12 + 10 unequal charges on the sphere S² with the long-range repulsion −r

22 classical particles lie on the unit sphere in ℝ³: 12 of kind A with charge q = 1 and 10 of kind B with charge q = 6. A pair at chord distance r has the energy qq′ times −r. Enclose the lowest total energy E₀.

Bounds are rounded outwards (lower ones down, upper ones up). Unless stated otherwise, gaps come from the printed bounds, and shares of the gap are rounded so that they add up.

With t = x·y = 1 − r²/2, two unit charges have f(t) = −(2 − 2t)^(1/2). The zonal polynomials of S² are P₁ = t, P₂ = (3t² − 1)/2, P₃ = (5t³ − 3t)/2, P₄ = (35t⁴ − 30t² + 3)/8, … By the addition theorem, Σ_ij z_i z_j P_k(t_ij) ≥ 0 for any weights z.

First take z = q. Then any h = Σ c_k P_k ≤ f with c₁, c₂, … ≥ 0 gives E₀ ≥ [5184c₀ − 372h(1)]/2, as Σq = 72 and Σq² = 372. That is the Delsarte–Yudin problem for M = 432/31 ≈ 13.935 equal particles. If their low multipoles vanished, a particle's partners would have Σ t^j = M⟨t^j⟩ − 1, with the uniform average ⟨t^j⟩, that is −1, 3.6452, −1, 1.7871, −1, 0.9908, … The best h of degree m touches f at the nodes t of their Gauss or Radau rule, with weights w, and proves 186 Σ w f. The table uses the unrounded t and w.
m | t (w) | f(t) | lower bound
1 | −0.077 (12.94) | −1.468 | −3532
2 | −1 (3.17), 0.222 (9.77) | −2.000, −1.248 | −3444.9
3 | −0.626 (6.18), 0.425 (6.75) | −1.804, −1.072 | −3420.60
4 | −1 (1.29), −0.401 (6.14), 0.499 (5.51) | −2.000, −1.674, −1.001 | −3416.06
5 | −0.859 (2.55), −0.271 (5.34), 0.522 (5.05) | −1.928, −1.595, −0.9778 | −3415.28

A single h touches f at the same t for all pairs, whatever their charges. Instead give pairs of the kinds a and b their own h_ab = c_ab + Σ G_k[a, b] P_k ≤ f. If the matrices G_k are positive semidefinite, each multipole term T_k = ½ Σ_ij q_i q_j G_k[a_i, a_j] P_k(t_ij) is nonnegative, and E is a constant plus Σ_pairs qq′(f − h_ab) + Σ T_k. A certificate of degree 4, checked in interval arithmetic, is
h_AA = −1.34283 + 0.7897 P₁ + 0.1727 P₂ + 0.0716 P₃ + 0.0314 P₄
h_AB = −1.34248 + 0.7785 P₁ + 0.1586 P₂ + 0.0531 P₃ + 0.0154 P₄
h_BB = −1.34561 + 0.7675 P₁ + 0.1457 P₂ + 0.041 P₃ + 0.0084 P₄
The G_k pass an exact positivity test, with determinants 3.3×10⁻⁵, 8.4×10⁻⁶, 0.00012, 2.7×10⁻⁵. The constant is qq′c_ab for each pair, less ½q² Σ_k G_k[a, a] for each particle:
E₀ ≥ 66 × (−1.34283) + 720 × (−1.34248) + 1620 × (−1.34561) − 6 × 1.0654 − 180 × 0.9626 = −3414.76098.

Semidefinite programs give the best certificates. The middle columns are the dual optimum's nearest shell with at least 0.05 partners, as t (partners), and are uncertified.
degree | A around A | A around B | B around B | lower bound | seconds
1 | 0.047 (11) | −0.026 (12) | −0.105 (9) | −3531 | 0.05
2 | 0.398 (9.51) | 0.294 (8.75) | 0.178 (6.89) | −3444.1 | 0.08
4 | 0.765 (8.09) | 0.594 (3.89) | 0.418 (4.41) | −3414.71 | 0.1
6 | 0.873 (5.04) | 0.629 (3.48) | 0.424 (4.29) | −3413.250 | 0.2
8 | 0.891 (4.61) | 0.66 (2.69) | 0.432 (4.25) | −3412.883 | 0.2
13 | 0.916 (3.68) | 0.669 (1.95) | 0.441 (4.26) | −3412.727 | 0.4
22 | 0.916 (3.69) | 0.67 (1.94) | 0.441 (4.26) | −3412.726 | 1.3

The best of 800 numerical descents (point group C2v) has its nearest pairs in these ranges (up to four in a row).
pairs | t (partners) | energy of all such pairs
A around A | 0.93 to 0.9 (3.33), 0.75 (1.67), 0.28 (0.17), 0.04 (0.67) | −75.042
A around B | 0.69 to 0.68 (2), 0.46 to 0.45 (1), 0.32 to 0.31 (2), 0.1 to 0.08 (1) | −1004.554
B around B | 0.46 to 0.43 (4), −0.43 to −0.47 (4.2), −1 (0.8) | −2333.001
So −3412.726 ≤ E₀ ≤ −3412.597. Relative to the correlation energy (the 204.6 saved over random positions), the gap is 1.3% with a single h of degree 5, and with matrices 58% at degree 1, 15% at 2, 1.0% at 4, 0.32% at 6, 0.14% at 8, 0.064% at 13 and 0.063% at 22.

From unrounded values, the last gap comes from f − h on AA pairs (41%), T₃ (10%), T₇ (10%), f − h on AB pairs (9%) and other terms, each no larger (30% in all). In the degree-22 certificate, the top eigenvectors of G₁, G₂, …, times the charges, weight a B 5.89, 5.36, 4.37, 2.97, 1.28, −0.06 times as much as an A, against the charge ratio 6.